Which types of cubic operator raise the lower bound

Example 1: dinitrogen tetroxide with its N2–N4 bond stretched to 3.55 Å, in the valence orbitals of 6-31G

Dinitrogen tetroxide (N₂O₄, SMILES O=[N+]([O-])[N+](=O)[O-], with its heavy atoms numbered from the left), with its N2–N4 bond stretched from 1.71 to 3.55 Å. Its nuclei are fixed at these points, in Å:
O1 0 −1.093 −2.21
N2 0 0 −1.775
O3 0 1.093 −2.21
N4 0 0 1.775
O5 0 1.093 2.21
O6 0 −1.093 2.21
We keep 34 electrons in 24 localized RHF/6-31G valence orbitals, freeze 12 core electrons and leave out everything beyond the span of the intrinsic atomic orbitals (built on a minimal ANO-RCC basis). Filled in Hartree–Fock: 1 = s(O1), 2 = p(O1), 3 = σ(O1–N2), 4 = πx(O1–N2), 5 = σ(N2–O3), 6 = πx(N2–O3), 7 = σ(N2–N4), 8 = s(O3), 9 = p(O3), 10 = σ(N4–O5), 11 = πx(N4–O5), 12 = σ(N4–O6), 13 = πx(N4–O6), 14 = s(O5), 15 = p(O5), 16 = s(O6), 17 = p(O6). Empty: 18 = σ*(O1–N2), 19 = πx*(O1–N2–O3), 20 = p(O1) − sp(N2) + p(O3) + sp(N4) + p(O5) + p(O6), 21 = σ*(N2–O3), 22 = σ*(N4–O5), 23 = πx*(O5–N4–O6), 24 = σ*(N4–O6).

H is the Hamiltonian in these orbitals, defined by its integrals rounded to doubles, and E₀ is its lowest singlet energy, in this finite basis and not the continuum. Energies are in millihartree, measured from the Hartree–Fock energy, rounded to −407.62784 hartree. Hartree–Fock means the solution that our iterations reach, which need not be the lowest. Bounds are proved, rounding errors included, and other numbers are only computed. The bounds are rounded outwards, and the windows between them come from the printed numbers, as do percentages. A solve can stop short of its optimum, usually by under 0.1 millihartree, so two solves of the same program can differ slightly.

A lower bound L comes from a semidefinite program that writes H − L as a sum of squares, plus terms that vanish at this electron number and spin. The P, Q and G conditions supply the squares O†O in which O is a sum of terms a_p a_q (P), of terms a†_p a†_q (Q), or of terms a†_p a_q and a constant (G). The T2′ condition supplies (C + u)†(C + u) + (C + v)(C + v)†, whose three-body parts cancel. Here C is a sum of cubic terms a†_p a_q a_r, and u and v are sums of single annihilators. We use the doublet part of T2′, in which C has spin ½ and is a sum of terms E_pq a_r, where E_pq = a†_p↑ a_q↑ + a†_p↓ a_q↓. The dual program minimizes the energy over one- and two-electron density matrices that give the vanishing terms a zero mean and no allowed square a negative one. No real state need have these relaxed density matrices. A square's mean is a quadratic form in its coefficients, so each condition says that this form's matrix has no negative eigenvalue. To write it, we normal-order the terms with respect to Hartree–Fock, and count distinct products of spin-orbital operators as orthonormal.

An upper bound comes from a trial state, for which we try two or more choices of orbitals and starting point, suggested by a rough solve with T2′, and keep the most promising. Apart from the bound, we compute the state's second-order perturbation correction, from a random sample of its terms if there are too many to sum.

A selected-CI trial state of about 1 million determinants in natural orbitals gives E₀ ≤ −537.8, and second-order perturbation theory would lower its energy by 8.2. P, Q and G give E₀ ≥ −629.8, so the window between the bounds is 92.0 wide.

The whole T2′ matrix has rows for 24³ = 13824 index triples pqr. It gives E₀ ≥ −553.2, a window of 15.4. We now build it up by type, with u and v ranging over all orbitals. We sort the orbitals into classes: c = 7, 20 (most correlated, with an occupation in the trial state more than 0.2 from Hartree–Fock's); f = 1–6, 8–17 (other filled); e = 18, 19, 21–24 (other empty). A pattern such as e†ce stands for the terms a†_p a_q a_r with p in e, one of q and r in c and the other in e, and ∗ is any orbital. Each round tries adding each of several patterns, and keeps the one that gains most per new triple. We stop after 11 rounds, or sooner if we have 94% of the whole matrix's gain or fewer than three candidates.

Before trying a change, we find the lowest and the fifth-lowest eigenvalue of the enlarged T2′ matrix at the present relaxed density matrices, in thousandths. A negative eigenvalue is a violation, and any above −0.05 is shown as 0.

We consider the patterns with at most one ∗. A round's candidates are all those that would add something, counting as one any that would add the same triples. If that makes 20 or more, we cut them down to those that would add at least 10% to our triples. If there are more than twelve candidates, we make a quick estimate of the lowest eigenvalue with each, and try the seven with the lowest ratio of that to (new triples)^0.6, and four others at random.

Round 1. We try 11 of the 33 candidates.
pattern | new triples | lowest eigenvalue | fifth
c†ff | 512 | 0 | 0
c†fe | 384 | −2.4 | 0
c†f∗ | 1024 | −3.7 | −0.6
c†ee | 72 | 0 | 0
c†e∗ | 504 | −2.5 | 0
f†cf | 1024 | −1.1 | 0
f†e∗ | 4032 | −9.3 | −4.9
e†cf | 384 | 0 | 0
e†f∗ | 3072 | −7.9 | −3.9
∗†ff | 6144 | −10.4 | −4.2
∗†ee | 864 | −4.5 | −0.6
Gains (here and below, from the unrounded bounds), largest first: f†e∗ 19.2, ∗†ff 8.9, e†f∗ 4.8, ∗†ee 1.9, c†f∗ 0.08, c†ff 0.00, c†fe 0.00, c†ee 0.00, c†e∗ 0.00, f†cf 0.00, e†cf 0.00.
We add f†e∗, which makes 4032 triples and gives E₀ ≥ −610.7, a window of 72.9.

Round 2, with f†e∗. We try 11 of the 15 candidates.
pattern | new triples | lowest eigenvalue | fifth
c†ff | 512 | −1.4 | −0.5
c†e∗ | 504 | −8.5 | −4.0
f†cf | 1024 | −6.2 | −2.9
f†c∗ | 1088 | −6.7 | −3.5
f†ff | 4096 | −4.7 | −3.1
f†f∗ | 5120 | −8.4 | −4.9
e†c∗ | 552 | −5.8 | −3.2
e†f∗ | 3072 | −8.8 | −5.8
e†e∗ | 1512 | −9.3 | −5.6
∗†cf | 1536 | −7.1 | −4.7
∗†fe | 1536 | −4.2 | −3.2
Gains, largest first: e†f∗ 17.6, c†e∗ 15.6, e†e∗ 14.9, ∗†cf 13.1, f†f∗ 12.5, ∗†fe 10.8, e†c∗ 8.3, f†c∗ 7.3, f†ff 6.2, f†cf 5.5, c†ff 1.9.
We add c†e∗, which makes 4536 triples and gives E₀ ≥ −595.1, a window of 57.3.

Round 3, with f†e∗ and c†e∗. We try 11 of the 13 candidates.
pattern | new triples | lowest eigenvalue | fifth
c†ff | 512 | −2.0 | −0.9
c†f∗ | 640 | −4.4 | −2.1
f†cf | 1024 | −6.5 | −3.5
f†c∗ | 1088 | −7.3 | −3.6
f†ff | 4096 | −4.9 | −3.7
e†c∗ | 552 | −10.8 | −2.5
e†ff | 1536 | −4.3 | −3.4
e†f∗ | 3072 | −8.1 | −5.6
e†e∗ | 1512 | −10.5 | −4.8
∗†cf | 1536 | −7.8 | −5.0
∗†ff | 6144 | −10.6 | −6.8
Gains, largest first: ∗†ff 19.6, e†f∗ 16.7, e†e∗ 11.5, ∗†cf 11.1, e†ff 8.7, f†c∗ 8.3, f†ff 7.5, f†cf 6.6, e†c∗ 5.1, c†f∗ 4.1, c†ff 2.1.
We add e†c∗, which makes 5088 triples and gives E₀ ≥ −590.0, a window of 52.2.

Round 4, with f†e∗, c†e∗ and e†c∗. We try 11 of the 18 candidates.
pattern | new triples | lowest eigenvalue | fifth
c†cc | 8 | −3.0 | −0.1
c†c∗ | 136 | −4.9 | −1.1
c†f∗ | 640 | −3.4 | −1.8
f†cc | 64 | −3.3 | −1.0
f†c∗ | 1088 | −7.2 | −4.5
f†ff | 4096 | −5.0 | −3.7
e†ff | 1536 | −9.9 | −3.7
e†fe | 1152 | −4.1 | −2.1
e†f∗ | 2688 | −11.7 | −6.1
e†ee | 216 | −3.4 | −2.1
∗†cc | 72 | −6.5 | −1.0
Gains, largest first: e†f∗ 14.6, e†ff 9.4, f†c∗ 8.6, f†ff 7.9, e†fe 6.2, e†ee 4.5, c†f∗ 4.4, c†c∗ 3.0, ∗†cc 2.2, f†cc 1.4, c†cc 0.88.
We add c†cc, which makes 5096 triples and gives E₀ ≥ −589.2, a window of 51.4.

Round 5, with f†e∗, c†e∗, e†c∗ and c†cc. We try 11 of the 15 candidates.
pattern | new triples | lowest eigenvalue | fifth
c†f∗ | 640 | −3.6 | −1.5
f†cc | 64 | −5.1 | −0.6
f†cf | 1024 | −6.8 | −4.5
f†c∗ | 1088 | −9.5 | −5.3
f†ff | 4096 | −5.8 | −3.8
f†f∗ | 5120 | −10.5 | −6.4
e†ff | 1536 | −10.0 | −3.7
e†f∗ | 2688 | −11.8 | −6.0
e†ee | 216 | −3.4 | −2.1
∗†cf | 1152 | −7.9 | −4.9
∗†ff | 6144 | −14.0 | −7.5
Gains, largest first: ∗†ff 20.1, f†f∗ 14.5, e†f∗ 14.5, e†ff 9.4, ∗†cf 8.3, f†c∗ 8.1, f†ff 7.9, f†cf 6.6, e†ee 4.5, c†f∗ 4.2, f†cc 1.3.
We add e†ee, which makes 5312 triples and gives E₀ ≥ −584.7, a window of 46.9.

Round 6, with f†e∗, c†e∗, e†c∗, c†cc and e†ee. We try 11 of the 13 candidates.
pattern | new triples | lowest eigenvalue | fifth
c†ff | 512 | −0.9 | −0.6
f†cc | 64 | −5.2 | −0.8
f†cf | 1024 | −6.9 | −4.7
f†c∗ | 1088 | −9.9 | −5.3
f†ff | 4096 | −5.6 | −3.7
f†f∗ | 5120 | −10.7 | −6.1
e†ff | 1536 | −11.7 | −3.7
e†fe | 1152 | −5.4 | −1.8
e†f∗ | 2688 | −13.4 | −5.4
∗†cf | 1152 | −8.1 | −5.2
∗†ff | 6144 | −16.2 | −6.8
Gains, largest first: ∗†ff 21.1, f†f∗ 14.5, e†f∗ 13.5, e†ff 10.1, ∗†cf 8.7, f†c∗ 8.3, f†ff 8.0, f†cf 6.9, e†fe 4.4, c†ff 2.1, f†cc 1.3.
We add f†cc, which makes 5376 triples and gives E₀ ≥ −583.3, a window of 45.5.

Round 7, with f†e∗, c†e∗, e†c∗, c†cc, e†ee and f†cc.
pattern | new triples | lowest eigenvalue | fifth
c†cf | 128 | −2.1 | −0.8
c†ff | 512 | −1.0 | −0.6
c†f∗ | 640 | −2.9 | −1.6
f†cf | 1024 | −6.7 | −3.2
f†ff | 4096 | −4.5 | −4.0
f†f∗ | 5120 | −10.2 | −6.1
e†ff | 1536 | −12.0 | −3.7
e†fe | 1152 | −4.2 | −1.8
e†f∗ | 2688 | −13.5 | −4.9
∗†cf | 1152 | −8.0 | −3.9
∗†ff | 6144 | −16.4 | −7.3
Gains, largest first: ∗†ff 20.1, f†f∗ 14.0, e†f∗ 13.6, e†ff 10.3, ∗†cf 9.0, f†ff 7.2, f†cf 6.9, e†fe 4.4, c†f∗ 4.0, c†cf 2.1, c†ff 1.9.
We add c†cf, which makes 5504 triples and gives E₀ ≥ −581.2, a window of 43.4.

Round 8, with f†e∗, c†e∗, e†c∗, c†cc, e†ee, f†cc and c†cf.
pattern | new triples | lowest eigenvalue | fifth
c†ff | 512 | −0.9 | −0.7
f†cf | 1024 | −5.2 | −2.8
f†ff | 4096 | −4.4 | −3.8
f†f∗ | 5120 | −8.4 | −5.9
e†ff | 1536 | −10.2 | −3.6
e†fe | 1152 | −3.5 | −1.6
e†f∗ | 2688 | −11.6 | −4.9
∗†ff | 6144 | −14.1 | −7.0
Gains, largest first: ∗†ff 20.0, f†f∗ 13.6, e†f∗ 13.5, e†ff 10.5, f†ff 7.0, f†cf 6.8, e†fe 4.2, c†ff 1.9.
We add e†ff, which makes 7040 triples and gives E₀ ≥ −570.7, a window of 32.9.

Round 9, with f†e∗, c†e∗, e†c∗, c†cc, e†ee, f†cc, c†cf and e†ff.
pattern | new triples | lowest eigenvalue | fifth
c†ff | 512 | −1.9 | −0.9
f†cf | 1024 | −5.1 | −2.8
f†ff | 4096 | −3.7 | −2.2
f†f∗ | 5120 | −8.3 | −4.6
e†fe | 1152 | −3.1 | −1.2
∗†ff | 4608 | −5.7 | −3.5
Gains, largest first: f†f∗ 10.4, ∗†ff 9.5, f†ff 5.7, f†cf 5.1, c†ff 3.3, e†fe 3.1.
We add c†ff, which makes 7552 triples and gives E₀ ≥ −567.3, a window of 29.5.

Round 10, with f†e∗, c†e∗, e†c∗, c†cc, e†ee, f†cc, c†cf, e†ff and c†ff.
pattern | new triples | lowest eigenvalue | fifth
f†cf | 1024 | −4.8 | −2.1
f†ff | 4096 | −4.1 | −2.0
f†f∗ | 5120 | −7.0 | −4.0
e†fe | 1152 | −1.7 | −1.1
Gains, largest first: f†f∗ 10.2, f†ff 6.2, f†cf 4.5, e†fe 3.1.
We add f†cf, which makes 8576 triples and gives E₀ ≥ −562.9, a window of 25.1.

So 62% of the triples gain 66.9 of the possible 76.6, or 87%.

Example 2: formaldoxime with its C–N–O angle at 95°, in STO-3G

The definitions and methods carry over from above, with every symbol now referring to this example.

Formaldoxime (CH₃NO, SMILES C=NO), with its C–N–O angle set to 95°. Its nuclei are fixed at these points, in Å:
C −0.27 −0.984 0
N 0.635 −0.114 0
O −0.235 0.967 0
H4 −1.334 −0.763 0
H5 0.051 −2.011 0
H6 0.34 1.745 0
We keep 18 electrons in 15 localized RHF/STO-3G orbitals, and freeze 6 core electrons. Filled in Hartree–Fock: 1 = σ(C–N), 2 = π(C–N), 3 = σ(C–H4), 4 = σ(C–H5), 5 = sp(N), 6 = σ(N–O), 7 = sp(O), 8 = p(O), 9 = σ(O–H6). Empty: 10 = σ*(C–N), 11 = π*(C–N), 12 = σ*(C–H4), 13 = σ*(C–H5), 14 = σ*(N–O), 15 = σ*(O–H6).

Energies are in millihartree, measured from the Hartree–Fock energy, rounded to −166.62581 hartree.

A selected-CI trial state of about 1.8 million determinants in localized orbitals gives E₀ ≤ −200.5, and second-order perturbation theory would lower its energy by less than 0.01. P, Q and G give E₀ ≥ −250.0, so the window between the bounds is 49.5 wide.

The whole T2′ matrix has rows for 15³ = 3375 index triples pqr. It gives E₀ ≥ −202.2, a window of 1.7. We now build it up by type, with u and v ranging over all orbitals. We sort the orbitals into classes: π = 2 (filled π); Π = 11 (empty π); f = 1, 3–9 (other filled); e = 10, 12–15 (other empty). A pattern such as e†πe stands for the terms a†_p a_q a_r with p in e, one of q and r in π and the other in e, and ∗ is any orbital.

We consider the patterns with at most one ∗. A round's candidates are those that hold under 45% of all triples and would add something, counting as one any that would add the same triples. If that makes 20 or more, we cut them down to those that would add at least 10% to our triples, or at least 2% of all triples.

Round 1. We try 11 of the 66 candidates.
pattern | new triples | lowest eigenvalue | fifth
π†fe | 80 | −4.0 | −0.6
Π†fe | 80 | −3.1 | −1.4
f†πΠ | 16 | −2.1 | 0
f†ff | 512 | −3.5 | −2.1
f†f∗ | 1408 | −7.7 | −6.1
f†ee | 200 | −7.9 | −0.9
e†ff | 320 | −8.3 | −0.9
e†e∗ | 625 | −6.6 | −5.4
∗†πΠ | 30 | −2.2 | 0
∗†fe | 1200 | −7.4 | −6.7
∗†ee | 375 | −8.3 | −2.7
Gains (here and below, from the unrounded bounds), largest first: ∗†fe 12.6, f†f∗ 12.0, e†e∗ 7.3, ∗†ee 3.6, f†ee 3.1, e†ff 3.1, f†ff 0.36, π†fe 0.35, Π†fe 0.23, ∗†πΠ 0.07, f†πΠ 0.06.
We add f†ee, which makes 200 triples and gives E₀ ≥ −246.9, a window of 46.4.

Round 2, with f†ee. We try 11 of the 43 candidates.
pattern | new triples | lowest eigenvalue | fifth
π†Π∗ | 29 | −6.7 | −0.5
π†e∗ | 125 | −6.9 | −2.0
Π†π∗ | 29 | −5.0 | −0.4
Π†e∗ | 125 | −5.7 | −2.8
f†π∗ | 232 | −4.8 | −1.6
f†Π∗ | 232 | −5.8 | −2.3
f†e∗ | 800 | −6.5 | −5.3
e†Π∗ | 145 | −0.6 | 0
e†fe | 400 | −10.6 | −7.1
∗†πΠ | 30 | −2.2 | −0.3
∗†Πe | 150 | −8.7 | −2.2
Gains, largest first: e†fe 11.6, ∗†Πe 9.8, f†e∗ 9.6, π†e∗ 6.6, π†Π∗ 6.4, Π†e∗ 5.1, Π†π∗ 4.5, f†Π∗ 3.0, f†π∗ 1.4, ∗†πΠ 0.38, e†Π∗ 0.26.
We add π†Π∗, which makes 229 triples and gives E₀ ≥ −240.5, a window of 40.0.

Round 3, with f†ee and π†Π∗. We try 11 of the 42 candidates.
pattern | new triples | lowest eigenvalue | fifth
π†π∗ | 27 | −3.3 | −0.4
π†ee | 25 | 0 | 0
Π†π∗ | 29 | −2.0 | −0.1
Π†Π∗ | 29 | −3.5 | −0.5
f†Πe | 80 | −5.6 | −1.4
f†Π∗ | 232 | −7.7 | −3.9
f†ff | 512 | −7.9 | −4.5
e†ff | 320 | −5.9 | −0.2
e†fe | 400 | −9.3 | −6.7
∗†Πe | 140 | −5.9 | −2.5
∗†ee | 175 | −4.6 | −2.2
Gains, largest first: e†fe 9.2, f†Π∗ 7.5, f†ff 5.0, ∗†Πe 4.0, e†ff 3.9, f†Πe 3.0, ∗†ee 2.5, Π†Π∗ 1.6, π†π∗ 0.70, Π†π∗ 0.51, π†ee 0.00.
We add Π†Π∗, which makes 258 triples and gives E₀ ≥ −238.8, a window of 38.3.

Round 4, with f†ee, π†Π∗ and Π†Π∗. We try 11 of the 39 candidates.
pattern | new triples | lowest eigenvalue | fifth
π†π∗ | 27 | −4.4 | −1.6
π†f∗ | 160 | −2.7 | −0.7
π†e∗ | 115 | −2.6 | −0.6
Π†π∗ | 27 | −2.4 | −0.3
f†πe | 80 | −1.2 | −0.1
f†Πe | 80 | −5.5 | −1.2
f†Π∗ | 232 | −7.3 | −3.7
e†Π∗ | 145 | −2.6 | −0.1
e†ee | 125 | −5.3 | −2.3
∗†πΠ | 26 | −2.1 | −0.4
∗†Πe | 130 | −5.5 | −1.2
Gains, largest first: f†Π∗ 8.3, ∗†Πe 3.4, f†Πe 3.3, e†ee 3.1, π†π∗ 1.5, Π†π∗ 1.0, π†e∗ 0.90, π†f∗ 0.85, ∗†πΠ 0.49, e†Π∗ 0.47, f†πe 0.21.
We add π†π∗, which makes 285 triples and gives E₀ ≥ −237.3, a window of 36.8.

Round 5, with f†ee, π†Π∗, Π†Π∗ and π†π∗. We try 11 of the 36 candidates.
pattern | new triples | lowest eigenvalue | fifth
f†π∗ | 232 | −6.7 | −1.0
f†Πe | 80 | −5.5 | −1.3
f†Π∗ | 232 | −7.7 | −3.6
e†πe | 50 | −2.6 | −0.5
e†π∗ | 145 | −2.7 | −0.9
e†fe | 400 | −9.2 | −6.6
e†ee | 125 | −5.3 | −2.3
e†e∗ | 625 | −9.6 | −7.1
∗†Πe | 130 | −5.5 | −1.3
∗†fe | 1200 | −10.8 | −8.5
∗†ee | 175 | −5.3 | −2.3
Gains, largest first: ∗†fe 17.1, e†e∗ 10.8, e†fe 9.0, f†Π∗ 8.3, ∗†Πe 3.5, f†π∗ 3.4, f†Πe 3.3, e†ee 3.3, ∗†ee 3.3, e†π∗ 0.64, e†πe 0.07.
We add f†Πe, which makes 365 triples and gives E₀ ≥ −234.0, a window of 33.5.

Round 6, with f†ee, π†Π∗, Π†Π∗, π†π∗ and f†Πe. We try 11 of the 34 candidates.
pattern | new triples | lowest eigenvalue | fifth
Π†fe | 80 | −3.4 | −0.6
Π†e∗ | 115 | −4.1 | −1.3
f†π∗ | 232 | −7.7 | −2.3
f†Π∗ | 152 | −7.3 | −1.8
f†ff | 512 | −6.4 | −4.0
f†fe | 640 | −7.5 | −5.3
e†πe | 50 | −3.2 | −1.2
e†Πf | 80 | −1.9 | 0
e†fe | 400 | −8.7 | −6.1
e†ee | 125 | −5.2 | −2.0
e†e∗ | 625 | −9.1 | −6.9
Gains, largest first: f†fe 11.1, e†e∗ 9.9, e†fe 7.7, f†ff 5.9, f†Π∗ 5.0, f†π∗ 4.1, e†ee 3.2, Π†e∗ 1.2, Π†fe 0.43, e†πe 0.32, e†Πf 0.32.
We add f†Π∗, which makes 517 triples and gives E₀ ≥ −229.0, a window of 28.5.

Round 7, with f†ee, π†Π∗, Π†Π∗, π†π∗, f†Πe and f†Π∗. We try 11 of the 29 candidates.
pattern | new triples | lowest eigenvalue | fifth
π†e∗ | 105 | −3.9 | −0.3
Π†fe | 80 | −3.6 | −0.5
Π†e∗ | 115 | −4.4 | −1.5
f†πe | 80 | −3.1 | −1.0
f†π∗ | 216 | −4.1 | −1.6
e†Π∗ | 145 | −4.3 | −1.4
e†ff | 320 | −5.4 | −0.8
e†f∗ | 880 | −8.0 | −6.5
e†ee | 125 | −5.5 | −2.4
∗†πe | 140 | −3.7 | −2.5
∗†ee | 175 | −5.5 | −3.0
Gains, largest first: e†f∗ 11.7, e†ff 4.6, ∗†ee 4.4, e†ee 3.4, ∗†πe 2.0, e†Π∗ 1.8, Π†e∗ 1.7, π†e∗ 1.2, f†π∗ 1.2, f†πe 0.77, Π†fe 0.67.
We add e†ee, which makes 642 triples and gives E₀ ≥ −225.6, a window of 25.1.

Round 8, with f†ee, π†Π∗, Π†Π∗, π†π∗, f†Πe, f†Π∗ and e†ee. We try 11 of the 25 candidates.
pattern | new triples | lowest eigenvalue | fifth
π†fe | 80 | −0.8 | −0.3
π†e∗ | 105 | −3.2 | −0.4
f†πe | 80 | −3.3 | −0.8
e†πf | 80 | −0.7 | 0
e†Π∗ | 145 | −3.8 | −1.3
e†ff | 320 | −7.0 | −3.3
e†fe | 400 | −6.7 | −4.6
e†f∗ | 880 | −7.7 | −6.0
∗†πf | 224 | −1.7 | −0.7
∗†πe | 140 | −3.9 | −1.2
∗†ff | 960 | −11.4 | −5.5
Gains, largest first: ∗†ff 10.5, e†f∗ 9.7, e†fe 5.8, e†ff 5.4, ∗†πe 1.6, e†Π∗ 1.3, π†e∗ 0.94, f†πe 0.78, ∗†πf 0.73, π†fe 0.22, e†πf 0.07.
We add e†ff, which makes 962 triples and gives E₀ ≥ −220.2, a window of 19.7.

Round 9, with f†ee, π†Π∗, Π†Π∗, π†π∗, f†Πe, f†Π∗, e†ee and e†ff. We try 11 of the 24 candidates.
pattern | new triples | lowest eigenvalue | fifth
π†e∗ | 105 | −3.3 | −0.3
Π†f∗ | 160 | −3.6 | −1.4
Π†e∗ | 115 | −2.4 | −0.9
f†πe | 80 | −2.5 | −0.5
f†f∗ | 1280 | −7.3 | −5.3
e†π∗ | 145 | −4.7 | −0.6
e†Π∗ | 145 | −5.0 | −1.0
e†fe | 400 | −3.8 | −2.2
e†f∗ | 560 | −3.8 | −2.3
∗†πe | 140 | −3.0 | −0.8
∗†fe | 1200 | −6.6 | −5.1
Gains, largest first: ∗†fe 12.1, f†f∗ 11.8, e†f∗ 4.3, e†fe 4.1, Π†f∗ 3.2, ∗†πe 1.6, e†Π∗ 1.4, Π†e∗ 1.2, e†π∗ 1.1, π†e∗ 1.0, f†πe 0.82.
We add Π†f∗, which makes 1122 triples and gives E₀ ≥ −217.1, a window of 16.6.

Round 10, with f†ee, π†Π∗, Π†Π∗, π†π∗, f†Πe, f†Π∗, e†ee, e†ff and Π†f∗. We try 11 of the 21 candidates.
pattern | new triples | lowest eigenvalue | fifth
π†fe | 80 | −1.1 | −0.6
π†e∗ | 105 | −2.9 | −0.6
f†πe | 80 | −2.8 | −0.5
f†π∗ | 216 | −3.4 | −0.8
f†fe | 640 | −4.9 | −3.8
e†πf | 80 | −0.3 | −0.1
e†π∗ | 145 | −3.8 | −0.6
e†Π∗ | 145 | −4.0 | −1.1
∗†πf | 208 | −1.5 | −0.5
∗†πe | 140 | −3.1 | −1.0
∗†fe | 1120 | −5.5 | −4.3
Gains, largest first: ∗†fe 10.1, f†fe 8.9, e†Π∗ 1.8, e†π∗ 1.3, ∗†πe 1.3, f†π∗ 1.2, π†e∗ 0.98, f†πe 0.76, ∗†πf 0.49, π†fe 0.32, e†πf 0.15.
We add f†fe, which makes 1762 triples and gives E₀ ≥ −208.2, a window of 7.7.

Round 11, with f†ee, π†Π∗, Π†Π∗, π†π∗, f†Πe, f†Π∗, e†ee, e†ff, Π†f∗ and f†fe. We try 11 of the 19 candidates.
pattern | new triples | lowest eigenvalue | fifth
π†fe | 80 | −1.0 | −0.3
π†e∗ | 105 | −2.1 | −0.4
f†πf | 128 | −1.0 | −0.1
f†πe | 80 | −1.2 | −0.3
f†π∗ | 216 | −1.4 | −0.5
f†ff | 512 | −0.7 | −0.5
f†f∗ | 640 | −1.5 | −0.7
e†π∗ | 145 | −3.4 | −0.6
e†Π∗ | 145 | −4.2 | −1.0
e†e∗ | 500 | −3.4 | −0.7
∗†πe | 140 | −1.9 | −1.0
Gains, largest first: e†Π∗ 2.1, e†e∗ 2.1, f†f∗ 1.3, ∗†πe 1.3, f†ff 1.1, e†π∗ 1.1, f†π∗ 0.83, π†e∗ 0.71, f†πe 0.51, π†fe 0.23, f†πf 0.23.
We add e†Π∗, which makes 1907 triples and gives E₀ ≥ −206.1, a window of 5.6.

So 57% of the triples gain 43.9 of the possible 47.8, or 92%.